Replacing an exponential by a rational function for an exponential well in three dimensions

(a) A particle in three dimensions has H = −∇² + V with V = −4/r − 80e^(−r) (ħ²/2m = 1). E₀ is its lowest energy. Enclose E₀ using only rational arithmetic for the lower bound.
(b) E₀ is its lowest energy with angular momentum ℓ = 2. The rest is as in (a).

Bounds are rounded outwards (lower ones down, upper ones up). Gaps and percentages come from the rounded numbers as printed.

(a) The ground state has no node, so work among radial states. Here ∇²ψ = ψ″ + 2ψ′/r, with weight r².

For real W(r), integrating ‖ψ′ + Wψ‖² by parts gives H = A†A + U, with A = d/dr + W and U = V + div W − W², where div W = W′ + 2W/r (it is enough to treat ψ that vanish near r = 0). As A†A ≥ 0, E₀ ≥ inf U, and a number lies under U if the difference can be written with no negative term. Cutting the series of e^r makes the well deeper, so V may be replaced by a rational function under it.

With V ≥ −4/r − 80/(1 + r) and W = 5(3r + 1)/(2(r + 1)),
  div W − W² = −5(45r³ + 18r² − 15r − 4)/(4r(r + 1)²)
  r(r + 1)²(U + 245/4) = 5r³ + 16r² − 8r + 1 = 16(r − 1/4)² + 5r³ ≥ 0
so E₀ ≥ −245/4 = −61.25.

With V ≥ −4/r − 80/(1 + r + r²/2) and W = (65r + 12)/(3(r² + 2r + 2)),
  div W − W² = −2(2015r³ + 390r² − 549r − 72)/(9r(r² + 2r + 2)²)
  (r² + 2r + 2)²(U + 289/5) = 289r⁴/5 + 1136r³/5 − 7262r²/45 + 356r/15 + 6/5 = (r − 1/3)²(289r²/5 + 3986r/15 + 421/45) + 4r/9 + 13/81 ≥ 0
so E₀ ≥ −289/5 = −57.8.

Upper bound. With the true V, ψ = e^(−ar) has ⟨H⟩ = a² − 4a − 80(2a/(2a + 1))³, least near a = 4.18. For a = 4, E₀ ≤ 16 − 16 − 80(8/9)³ = −40960/729 < −56.18.

So −57.80 ≤ E₀ ≤ −56.18, a gap of 9.4% of the kinetic energy (17.2). Numerically (uncertified) E₀ ≈ −56.983. On the same scale the lower bounds −61.25 and −57.80 miss it by 25% and 4.8%, and the upper by 4.7%.

(b) Writing ψ = r²Yf(r), with Y a spherical harmonic, makes f a radial function in 7 dimensions, with ∇²f = f″ + 6f′/r and weight r⁶.

For real W(r), integrating ‖f′ + Wf‖² by parts gives H = A†A + U, with A = d/dr + W and U = V + div W − W², where div W = W′ + 6W/r (it is enough to treat f that vanish near r = 0).

With V ≥ −4/r − 80/(1 + r) and W = (5r + 2)/(r + 1),
  div W − W² = −(25r³ − 10r² − 41r − 12)/(r(r + 1)²)
  r(r + 1)²(U + 104/3) = 29r³/3 − 14r²/3 − 37r/3 + 8 = (r − 5/6)²(29r/3 + 103/9) + r/36 + 17/324 ≥ 0
so E₀ ≥ −104/3 > −34.7.

With V ≥ −4/r − 80/(1 + r + r²/2) and W = 2(27r + 2)/(3(r² + 2r + 2)),
  div W − W² = −2(1053r³ − 780r² − 1186r − 72)/(9r(r² + 2r + 2)²)
  (r² + 2r + 2)²(U + 745/27) = 745r⁴/27 + 2872r³/27 − 5110r²/27 + 1136r/27 + 592/27 = (r − 4/5)²(745r²/27 + 4064r/27 + 1526/45) + 752/3375 ≥ 0
so E₀ ≥ −745/27 > −27.6.

Upper bound. With the true V, f = e^(−ar) has ⟨H⟩ = a² − 4a/3 − 80(2a/(2a + 1))⁷, least near a = 4.04. For a = 4, E₀ ≤ 16 − 16/3 − 80(8/9)⁷ < −24.4.

So −27.6 ≤ E₀ ≤ −24.4, a gap of 19% of the kinetic energy (16.5). Numerically (uncertified) E₀ ≈ −24.82. On the same scale the lower bounds −34.7 and −27.6 miss it by 60% and 17%, and the upper by 2.5%.